11 + 4 unequal charges on the sphere S² with the Yukawa repulsion exp(−2r)/r

15 classical particles lie on the unit sphere in ℝ³: 11 of kind A with charge q = 1 and 4 of kind B with charge q = 6. A pair at chord distance r has the energy qq′ times exp(−2r)/r. Enclose the lowest total energy E₀.

Bounds are rounded outwards (lower ones down, upper ones up). Unless stated otherwise, gaps come from the printed bounds, and shares of the gap are rounded so that they add up.

Write exp(−2r)/r as f(t), with t = x·y = 1 − r²/2. The zonal polynomials of S² are P₁ = t, P₂ = (3t² − 1)/2, P₃ = (5t³ − 3t)/2, P₄ = (35t⁴ − 30t² + 3)/8, … By the addition theorem, Σ_ij z_i z_j P_k(t_ij) ≥ 0 for any weights z.

First take z = q. Then any h = Σ c_k P_k ≤ f with c₁, c₂, … ≥ 0 gives E₀ ≥ [1225c₀ − 155h(1)]/2, as Σq = 35 and Σq² = 155. That is the Delsarte–Yudin problem for M = 245/31 ≈ 7.903 equal particles. If their low multipoles vanished, a particle's partners would have Σ t^j = M⟨t^j⟩ − 1, with the uniform average ⟨t^j⟩, that is −1, 1.6344, −1, 0.5806, … The best h of degree m touches f at the nodes t of their Gauss or Radau rule, with weights w, and proves 77.5 Σ w f. The table uses the unrounded t and w.
m | t (w) | f(t) | lower bound
1 | −0.145 (6.9) | 0.03205 | 17.1
2 | −1 (1.57), 0.107 (5.33) | 0.009158, 0.05172 | 22.48
3 | −0.734 (2.65), 0.221 (4.26) | 0.01296, 0.06607 | 24.45

A single h touches f at the same t for all pairs, whatever their charges. Instead give pairs of the kinds a and b their own h_ab = c_ab + Σ G_k[a, b] P_k ≤ f. If the matrices G_k are positive semidefinite, each multipole term T_k = ½ Σ_ij q_i q_j G_k[a_i, a_j] P_k(t_ij) is nonnegative, and E is a constant plus Σ_pairs qq′(f − h_ab) + Σ T_k. A certificate of degree 4, checked in interval arithmetic, is
h_AA = 0.1127 + 0.2431 P₁ + 0.2297 P₂ + 0.1652 P₃ + 0.075 P₄
h_AB = 0.09179 + 0.1576 P₁ + 0.1135 P₂ + 0.0508 P₃ + 0.0109 P₄
h_BB = 0.06922 + 0.1022 P₁ + 0.0561 P₂ + 0.0157 P₃ + 0.0016 P₄
The G_k pass an exact positivity test, with determinants 7.1×10⁻⁶, 3.9×10⁻⁶, 1.3×10⁻⁵, 1.2×10⁻⁶. The constant is qq′c_ab for each pair, less ½q² Σ_k G_k[a, a] for each particle:
E₀ ≥ 55 × 0.1127 + 264 × 0.09179 + 216 × 0.06922 − 5.5 × 0.713 − 72 × 0.1756 = 28.81788.

Semidefinite programs give the best certificates. The middle columns are the dual optimum's nearest shell with at least 0.05 partners, as t (partners), and are uncertified.
degree | A around A | A around B | B around B | lower bound | seconds
1 | 0.053 (10) | −0.092 (11) | −0.253 (3) | 17.6 | 0.06
2 | 0.391 (8.66) | 0.184 (7.59) | −0.073 (2.68) | 23.88 | 0.1
4 | 0.693 (4.3) | 0.352 (6.03) | −0.03 (2.29) | 28.84 | 0.1
5 | 0.721 (3.22) | 0.394 (6.17) | −0.037 (1.95) | 29.418 | 0.2
6 | 0.733 (2.57) | 0.428 (6.05) | 0.018 (1.27) | 29.820 | 0.2
10 | 0.734 (2.22) | 0.444 (6.18) | 0.023 (0.82) | 29.934 | 0.4
18 | 0.735 (2.2) | 0.444 (6.18) | 0.026 (0.8) | 29.937 | 0.95

The best of 800 numerical descents (point group C1) has its nearest pairs in these ranges (up to four in a row).
pairs | t (partners) | energy of all such pairs
A around A | 0.78 to 0.71 (2.18), 0.65 to 0.6 (0.73), 0.3 to 0.1 (1.27), 0.01 to −0.04 (0.91) | 5.9641
A around B | 0.5 to 0.34 (5), 0.002 to −0.03 (0.75), −0.11 to −0.26 (2.5), −0.49 to −0.51 (0.5) | 17.6912
B around B | 0.1 to 0.05 (1), −0.07 (0.5), −0.42 (0.5), −0.58 (0.5) | 6.4844
So 29.937 ≤ E₀ ≤ 30.140. Relative to the upper bound, the gap is 19% with a single h of degree 3, and with matrices 42% at degree 1, 21% at 2, 4.3% at 4, 2.4% at 5, 1.1% at 6, 0.68% at 10 and 0.67% at 18.

From unrounded values, the last gap comes from f − h on AB pairs (24%), f − h on AA pairs (16%), f − h on BB pairs (16%), T₅ (9%) and other terms, each no larger (35% in all). In the degree-18 certificate, the top eigenvectors of G₁, G₂, …, times the charges, weight a B 3.58, 2.65, 1.56, 0.44, −0.59, −1.38, −1.56 times as much as an A, against the charge ratio 6.